Critical couplings of the tail 1/r⁴ + 4/r¹² outside a hard core in two dimensions, from Birman–Schwinger traces

In the continuum in two dimensions, H = −∇² − g v(r) (ħ = 1, mass ½), with v(r) = 1/r⁴ + 4/r¹² outside a hard core at r = 1, where the wavefunction vanishes. Bound states with |m| = 1 appear at couplings g₁ < g₂ < …. Bound the first two from the sums Tₙ = Σⱼ gⱼ⁻ⁿ, then repeat for |m| = 2 and for |m| = 3.

Bounds are rounded outwards (lower ones down, upper ones up). Percentages come from the printed numbers.

At zero energy the decaying radial function is f/r, with f″ − f′/r = −g v f and f(∞) = 1. It fits the core when the Jost function D(g) = f(1) vanishes. In f = Σ(−g)ⁿfₙ, with f₀ = 1, the step from v fₙ to fₙ₊₁ turns r^(−p) into r^(2−p)/((p − 2)p). With D = Σ(−g)ⁿdₙ:

v f₀ = 1/r⁴ + 4/r¹²
f₁ = 1/(8r²) + 1/(30r¹⁰)
d₁ = 1/8 + 1/30 = 19/120 ≈ 0.1583333
v f₁ = 1/(8r⁶) + 8/(15r¹⁴) + 2/(15r²²)
f₂ = 1/(192r⁴) + 1/(315r¹²) + 1/(3300r²⁰)
d₂ = 1/192 + 1/315 + 1/3300 = 9631/1108800 ≈ 0.008685967
v f₂ = 1/(192r⁸) + 121/(5040r¹⁶) + 901/(69300r²⁴) + 1/(825r³²)
f₃ = 1/(9216r⁶) + 121/(1128960r¹⁴) + 901/(36590400r²²) + 1/(792000r³⁰)
d₃ = 1/9216 + 121/1128960 + 901/36590400 + 1/792000 ≈ 0.0002415718
d₄ ≈ 4.056722×10⁻⁶, d₅ ≈ 4.557014×10⁻⁸, d₆ ≈ 3.663762×10⁻¹⁰

Decimals are shown rounded, and later steps use unrounded values. D is the determinant Π(1 − g/gⱼ) of a positive kernel, so T₁ = d₁, T₂ = d₁T₁ − 2d₂, and so on by Newton's identities:

T₂ = 361/14400 − 9631/554400 = 569/73920 ≈ 0.007697511
T₃ = 10811/8870400 − 182989/133056000 + 4949957/6830208000 = 465719/819624960 ≈ 0.0005682099
T₄ ≈ 0.00008996656 − 0.00006686032 + 0.00003824887 − 0.00001622689 ≈ 0.00004512822
T₅ ≈ 3.654887×10⁻⁶, T₆ ≈ 2.977621×10⁻⁷

Positivity means Tₙ^(−1/n) < g₁ < Tₙ₋₁/Tₙ. By Bonferroni's inequalities, the first zero of D cut off at order n is a lower bound for odd n and an upper one for even n. A validated node count gives 12.24017 < g₁ < 12.24018, and brackets give each printed bound's relative error, from the middle of that interval.

n | Tₙ^(−1/n) | Tₙ₋₁/Tₙ | zero at order n
1 | 6.3 (49%) | none | 6.3 (49%)
2 | 11.39 (6.9%) | 20.6 (68%) | none
3 | 12.07 (1.4%) | 13.6 (11%) | 10.7 (13%)
4 | 12.200 (0.33%) | 12.60 (2.9%) | 12.74 (4.1%)
5 | 12.229 (0.091%) | 12.35 (0.90%) | 12.201 (0.32%)
6 | 12.2373 (0.023%) | 12.275 (0.28%) | 12.2432 (0.025%)

Four traces also define a 2×2 Ritz problem, (T₁ − gT₂)(T₃ − gT₄) = (T₂ − gT₃)², or g² − 113.0648g + 1253.030 = 0. Its roots G₁ ≈ 12.4543 and G₂ ≈ 100.61 give g₁ ≤ 12.46, 1.6 times closer than T₃/T₄, and g₂ ≤ 100.7. Taking G₂⁻⁴ ≈ 9.76×10⁻⁹ out of T₄ raises that trace's bound from 12.20078 to g₁ ≥ 12.20144, which removes 1.7% of its error. Taking G₁⁻² ≈ 0.0064471 out of T₂ gives g₂ ≥ 28.2, which is 23% below the node count's g₂ ≈ 36.800.

For |m| = 2, the divisor is (p − 2)(p + 2):
v f₀ = 1/r⁴ + 4/r¹²
f₁ = 1/(12r²) + 1/(35r¹⁰)
d₁ = 1/12 + 1/35 = 47/420 ≈ 0.1119048
v f₁ = 1/(12r⁶) + 38/(105r¹⁴) + 4/(35r²²)
f₂ = 1/(384r⁴) + 19/(10080r¹²) + 1/(4200r²⁰)
d₂ = 1/384 + 19/10080 + 1/4200 = 953/201600 ≈ 0.004727183
v f₂ = 1/(384r⁸) + 31/(2520r¹⁶) + 7/(900r²⁴) + 1/(1050r³²)
f₃ = 1/(23040r⁶) + 31/(635040r¹⁴) + 7/(514800r²²) + 1/(1071000r³⁰)
d₃ = 1/23040 + 31/635040 + 7/514800 + 1/1071000 ≈ 0.0001067498
d₄ ≈ 1.508147×10⁻⁶
T₂ = 2209/176400 − 953/100800 = 433/141120 ≈ 0.003068311
T₃ = 20351/59270400 − 44791/84672000 + 65919391/205837632000 ≈ 0.0001346138
T₄ ≈ 0.000015063925 − 0.000014504465 + 0.000011945813 − 6.032589×10⁻⁶ ≈ 6.472684×10⁻⁶
Then g² − 178.9695g + 3248.026 = 0, so 19.82 ≤ g₁ ≤ 20.50 and, from T₂, 38.1 ≤ g₂ ≤ 159.

For |m| = 3, the divisor is (p − 2)(p + 4):
v f₀ = 1/r⁴ + 4/r¹²
f₁ = 1/(16r²) + 1/(40r¹⁰)
d₁ = 1/16 + 1/40 = 7/80 = 0.0875
v f₁ = 1/(16r⁶) + 11/(40r¹⁴) + 1/(10r²²)
f₂ = 1/(640r⁴) + 11/(8640r¹²) + 1/(5200r²⁰)
d₂ = 1/640 + 11/8640 + 1/5200 = 3401/1123200 ≈ 0.003027956
v f₂ = 1/(640r⁸) + 13/(1728r¹⁶) + 371/(70200r²⁴) + 1/(1300r³²)
f₃ = 1/(46080r⁶) + 13/(483840r¹⁴) + 53/(6177600r²²) + 1/(1404000r³⁰)
d₃ = 1/46080 + 13/483840 + 53/6177600 + 1/1404000 = 22241/384384000 ≈ 0.00005786141
d₄ ≈ 7.082401×10⁻⁷
T₂ = 49/6400 − 3401/561600 = 719/449280 ≈ 0.001600338
T₃ = 5033/35942400 − 23807/89856000 + 22241/128128000 = 44897/922521600 ≈ 0.00004866770
T₄ ≈ 4.258423×10⁻⁶ − 4.845754×10⁻⁶ + 5.062873×10⁻⁶ − 2.832960×10⁻⁶ ≈ 1.642582×10⁻⁶
Then g² − 253.0961g + 6524.644 = 0, so 27.93 ≤ g₁ ≤ 29.14 and, from T₃, 49.5 ≤ g₂ ≤ 224.

In these two cases node counts give g₁ ≈ 19.942 and 28.150, and g₂ ≈ 51.951 and 68.711, so g₂/g₁ goes from 3.01 to 2.61 and 2.44. Bargmann's 1/T₁ now falls short of g₁ by 55% and 59%, and T₂^(−1/2) by 9.5% and 11%. These intervals don't order the second |m| = 1 level and the first |m| = 3 level, which the node count puts at g ≈ 36.800 and 28.150.